Fermions at fillings 1/3, 4/9 and 3/5 of the lowest Landau level, with V₁ = 1, V₅ = 1 and V₇ = 0.5

Spin-polarized fermions on the infinite plane are confined to the lowest Landau level, with ν particles per flux quantum. A pair with relative angular momentum m costs Vₘ, with V₁ = 1, V₅ = 1 and V₇ = 0.5, and all others zero. We bound e, the least energy per particle, in this projected model.

Bounds are rounded outwards: lower ones down, and upper ones (the trial states' energies) up. Gaps and percentages come from the printed numbers.

The guiding centres Rⱼ have a structure factor s = ⟨|Σⱼ exp(ik·Rⱼ)|²⟩/N ≥ 0, averaged over angles and without the mean density's peak. Write x = k² and [f] = ∫s f exp(−x/2) dx. A particle has on average aₘ = 2ν − 2(−1)ᵐ + [Lₘ] ≥ 0 partners of relative angular momentum m, with Laguerre's Lₘ(x). The statistics make aₘ = 0 for even m. Pairs of holes can't be negative in number either, so aₘ ≥ 8 − 4/ν for odd m. With U = L₁ + L₅ + 0.5L₇ = 5/2 − (19/2)x + (41/4)x² − (55/12)x³ + (15/16)x⁴ − (23/240)x⁵ + (7/1440)x⁶ − (1/10080)x⁷, e = ½ΣVₘaₘ = 2.5ν + 2.5 + [U]/2. Since s ≥ 0, any W ≤ U has [W] ≤ [U]. A certificate is a W whose moment the constraints bound from below. Interval arithmetic proves each inequality for all x > 0.

Those are the pair constraints. For three-fermion operators O, ⟨O†O + OO†⟩ ≥ 0 gives matrix conditions on the same unknowns. T2 is for a pair with odd m and a hole with angular momentum j about it, up to some m + j. Its diagonal is aₘ/4 + [ψ] ≥ 1, where ψ = 2(i!/(i + l)!) xˡ Lᵢ⁽ˡ⁾(x)² exp(−x/2), i = min(m, j) and l = |m − j|. T1 is for three particles, up to some total angular momentum, and starts with 3a₁ + a₃ ≥ 16 − 16/(3ν).

ν = 1/3. No short certificate was found that gains much.

ν = 4/9. Use T2 for m = 1 and j = 5, with ψ = (1/60)x⁴(5 − x)² exp(−x/2). The optimum with pair constraints alone violates it, with a₁/4 + [ψ] = 0.501.
W = −2.17L₀ + 0.395L₁ − 1.23L₂ − 0.7L₄ + 0.27L₅ − 0.38L₆ + 0.5L₇ + 1.58ψ = −3.315 + 2.295x + 2.07x²/2 − 9.8x³/6 + 12.45x⁴/24 − 8.49x⁵/120 + 3.12x⁶/720 − 0.5x⁷/5040 + 1.58ψ ≤ U

x | 0.5 | 1 | 2.1 | 4 | 5.5 | 7 | 10 | 17.1
U | −0.205 | −0.487 | 0.024 | −4.681 | −7.228 | −3.363 | 9.881 | −916
W | −2.057 | −0.911 | 0.003 | −4.720 | −7.284 | −4.596 | −12.07 | −926

So [W] = −9.71 + 6.63ν + 0.27a₅ + 0.5a₇ + 1.58(a₁/4 + [ψ] − 1), and e ≥ 65/18 − 2029/600 = 413/1800.

ν = 3/5. Take W = U.

So [W] = −14/3 + (a₁ − 4/3) + (a₅ − 4/3) + 0.5(a₇ − 4/3), and e ≥ 4 − 7/3 = 5/3.

Upper bounds come from Hartree–Fock states. Uniform occupation gives 2νΣVₘ, and each density wave adds its direct energy less its exchange. Laughlin's 1/p state has aₘ = 0 for m < p, so its energy is at most the largest that the constraints then allow. Each crystal starts as named and is iterated towards self-consistency, which changes its pattern where marked. Two crystals that converged poorly are left out.

State | ν = 1/3 | ν = 4/9 | ν = 3/5
uniform occupation | 1.67 | 2.23 | 3.00
stripes | 1.04 (period 3) | 1.65 (period 3) | 2.60 (period 3)
triangular Wigner crystal | 1.56 | 1.77 | 2.78 (of holes)
triangular crystal of 3-particle bubbles | 1.22 | 1.90 | 2.76 (of holes)
triangular crystal of 4-particle bubbles | 1.28 | 1.88 | 2.75 (of holes)
Laughlin fluid | 1.93 (1/3) | – | –
domains of Laughlin's 1/3 and 2/3 | – | 2.70 | 3.30
triangular crystal of 2-particle bubbles | – | – | 2.64 (of holes, relaxed to another pattern)

Optimized lower bounds follow, first from the pair constraints up to a given m, and last with one group of them left out.

Constraints | ν = 1/3 | ν = 4/9 | ν = 3/5 | Time
m ≤ 7 | 0 | 0 | 1.66 | 0.01 s
m ≤ 11 | 0 | 0 | 1.66 | 0.02 s
m ≤ 15 | 0 | 0 | 1.66 | 0.03 s
m ≤ 19 | 0 | 0 | 1.66 | 0.04 s
pairs and T1 to 15 | 0 | 0.63 | 1.78 | 0.2 s
pairs and T2 to 4 | 0 | 0 | 1.66 | 0.05 s
pairs and T2 to 10 | 0.06 | 0.84 | 2.01 | 0.4 s
pairs and T1 to 15 and T2 to 16 | 0.12 | 0.93 | 2.07 | 1.2 s
m ≤ 19 without aₘ ≥ 0 | −1.38 | −0.32 | 1.66 | –
m ≤ 19 without hole pairs | – | – | 1.17 | –

With gaps relative to the best trial energy:
At ν = 1/3, 0.12 ≤ e ≤ 1.04 (88%); T1 and T2 close 12% of the gap that pairs leave.
At ν = 4/9, 0.93 ≤ e ≤ 1.65 (44%); T1 and T2 close 56% of the gap that pairs leave.
At ν = 3/5, 2.07 ≤ e ≤ 2.60 (20%); T1 and T2 close 44% of the gap that pairs leave.

The first amplitudes at the relaxations' optima are uncertified. They're left out for ν = 1/3 and ν = 4/9.

m | 1 | 3 | 5 | 7
ν = 3/5: aₘ with pair constraints | 1.33 | 4.14 | 1.33 | 1.33
with T1 and T2 | 1.56 | 3.33 | 1.80 | 1.57
in the best trial state | 1.94 | 2.75 | 2.12 | 2.25